Ground-state bootstrap of two coupled Kerr oscillators with one-photon driving

Bosonic modes a and b have, with no cut-off on the number of quanta,
  H = a†²a² + a†a − 0.25(a† + a) + b†²b² − b†b − 0.25(b† + b) − 0.25(a†b† + ab).
Bound its lowest eigenvalue E₀ on both sides.

Bounds, including derived ones, are rounded outwards (lower ones down, upper ones up). Widths and growth factors come from the printed numbers, and keep two significant digits.

Means are taken in a ground state, averaged over complex conjugation, so they are real. The equations of motion are
  [a, H] = 2a†a² + a − 0.25b† − 0.25
  [b, H] = 2b†b² − 0.25a† − b − 0.25
Stationarity, ⟨[O, H]⟩ = 0, gives
  O = a: 2⟨a†a²⟩ + ⟨a⟩ − 0.25⟨b⟩ − 0.25 = 0
  O = b: 2⟨b†b²⟩ − 0.25⟨a⟩ − ⟨b⟩ − 0.25 = 0
  O = a²: 4⟨a†a³⟩ + 4⟨a²⟩ − 0.5⟨b†a⟩ − 0.5⟨a⟩ = 0
  O = a†b: −2⟨a†b†a²⟩ + 2⟨b†²ab⟩ − 0.25⟨a²⟩ − 2⟨b†a⟩ + 0.25⟨b²⟩ − 0.25⟨a⟩ + 0.25⟨b⟩ = 0
  O = ab: 2⟨a†a²b⟩ + 2⟨b†ab²⟩ − 0.25⟨a†a⟩ − 0.25⟨b†b⟩ − 0.25⟨a⟩ − 0.25⟨b⟩ − 0.25 = 0
No operator lowers the ground energy, so ⟨O†[H, O]⟩ ≥ 0:
  O = a: −2⟨a†²a²⟩ − ⟨a†a⟩ + 0.25⟨ab⟩ + 0.25⟨a⟩ ≥ 0
  O = a†: 2⟨a†²a²⟩ + 5⟨a†a⟩ − 0.25⟨ab⟩ − 0.25⟨a⟩ + 1 ≥ 0
  O = b: −2⟨b†²b²⟩ + 0.25⟨ab⟩ + ⟨b†b⟩ + 0.25⟨b⟩ ≥ 0
  O = b†: 2⟨b†²b²⟩ − 0.25⟨ab⟩ + 3⟨b†b⟩ − 0.25⟨b⟩ − 1 ≥ 0
  O = a†a: 0.25⟨ab⟩ + 0.25⟨a⟩ ≥ 0
  O = a†b: 2⟨a†²b†a²b⟩ − 2⟨a†b†²ab²⟩ + 0.25⟨a†a²b⟩ + 6⟨a†b†ab⟩ − 0.25⟨b†ab²⟩ − 2⟨b†²b²⟩ + 0.25⟨a†ab⟩ − 0.25⟨b†ab⟩ + 0.5⟨ab⟩ + 2⟨b†b⟩ + 0.25⟨b⟩ ≥ 0

For a short certificate, H equals −1.48 + v†Gv, where the positive pivots of G's Gaussian elimination show that it is a sum of squares:
  v = (a², b†b, b, a, b†, a†, 1), G = [1, 0, 0, 0, 0, 0, −0.051; 0, 1, 0.205, 0.14, −0.205, −0.14, −1.1; 0, 0.205, 0.1037, −0.01, 0, −0.0421, −0.279; 0, 0.14, −0.01, 0.9716, −0.2079, 0.051, −0.397; 0, −0.205, 0, −0.2079, 0.0963, 0.01, 0.234; 0, −0.14, −0.0421, 0.051, 0.01, 0.0284, 0.147; −0.051, −1.1, −0.279, −0.397, 0.234, 0.147, 1.3553], pivots ≈ 1.0, 1.0, 0.062, 0.93, 4.6×10⁻⁴, 7.3×10⁻⁴, 0.012
So E₀ ≥ −1.48.

By themselves, squares O†O with O above degree 2 add nothing, since their leading terms can't cancel. They count in the rows that impose both ⟨O†O⟩ ≥ 0 and ⟨O†[H, O]⟩ ≥ 0. The table has the least and greatest ⟨H⟩ that the constraints allow, for all O up to a degree, from exactly checked semidefinite duals. The width between them is relative to 0.548, the best upper bound's gain over the best coherent state, whose energy is about −0.813.

constraints | free moments | lower | upper | width | seconds
squares only | 37 | −1.3646 | none | — | 0.06
both, degree 2 | 51 | −1.3643 | −0.675 | 1.3 | 0.1
both, degree 3 | 120 | −1.3614277 | −1.361391 | 6.7×10⁻⁵ | 2
both, degree 4 | 228 | −1.361425957 | −1.361425956 | 1.8×10⁻⁹ | 34

A trial state with 30 oscillator states a mode gives E₀ ≤ −1.361425956. With constraints left out at degree 3, each bound's distance from the opposite end of the best interval, [−1.361425957, −1.361425956], grows by the factor in brackets:

restriction | lower | upper
O above degree 2 only annihilates | −1.3630 (×900) | −1.304 (×1600)
O above degree 2 has at most one creation operator | −1.36206 (×360) | −1.340 (×610)
no O above degree 2 mixes modes | −1.36181 (×220) | −1.319 (×1200)
⟨O†[H, O]⟩ ≥ 0 only to degree 2, stationarity kept | −1.361493 (×38) | −1.344 (×500)
⟨O†O⟩ only to degree 2 | −1.3629 (×850) | −1.303 (×1700)

With ⟨H⟩ at most the trial state's energy, the constraints bound other means, beside uncertified values.

mean of | certified at degree 3 | an optimum with squares only
a†a | [0.14741, 0.14742] | 0.15
b†b | [1.08791, 1.08794] | 1.10
a†²a² | [0.007743, 0.007745] | 0.0072
a† + a | [0.71400, 0.71402] | 0.72
a†² + a² | [0.13184, 0.13185] | 0.13
a†b + b†a | [0.40877, 0.40879] | 0.41
a†b† + ab | [0.79355, 0.79358] | 0.81
a†b†ab | [0.20337, 0.20338] | 0.21

The best coherent state, rounded to a = 0.4 and b = 0.8, gives E₀ ≤ −0.804. On the Fock states |0, 0⟩, |0, 1⟩, |0, 2⟩, |1, 1⟩, |1, 2⟩,
  H = [0, −0.25, 0, −0.25, 0; −0.25, −1, −0.25√2, −0.25, −0.25√2; 0, −0.25√2, 0, 0, −0.25; −0.25, −0.25, 0, 0, −0.25√2; 0, −0.25√2, −0.25, −0.25√2, 1],
and the vector (0.24, 1, 0.31, 0.3, 0.23) gives E₀ ≤ −1.326. The ratio ⟨a†²a²⟩/⟨a†a⟩² is in [0.3562, 0.3565], so the number distribution is narrower than Poisson's. The variance of a + a† is in [0.9168, 0.9169], below the vacuum's 1. The covariance of a†a and b†b is positive, in [0.04298, 0.04302].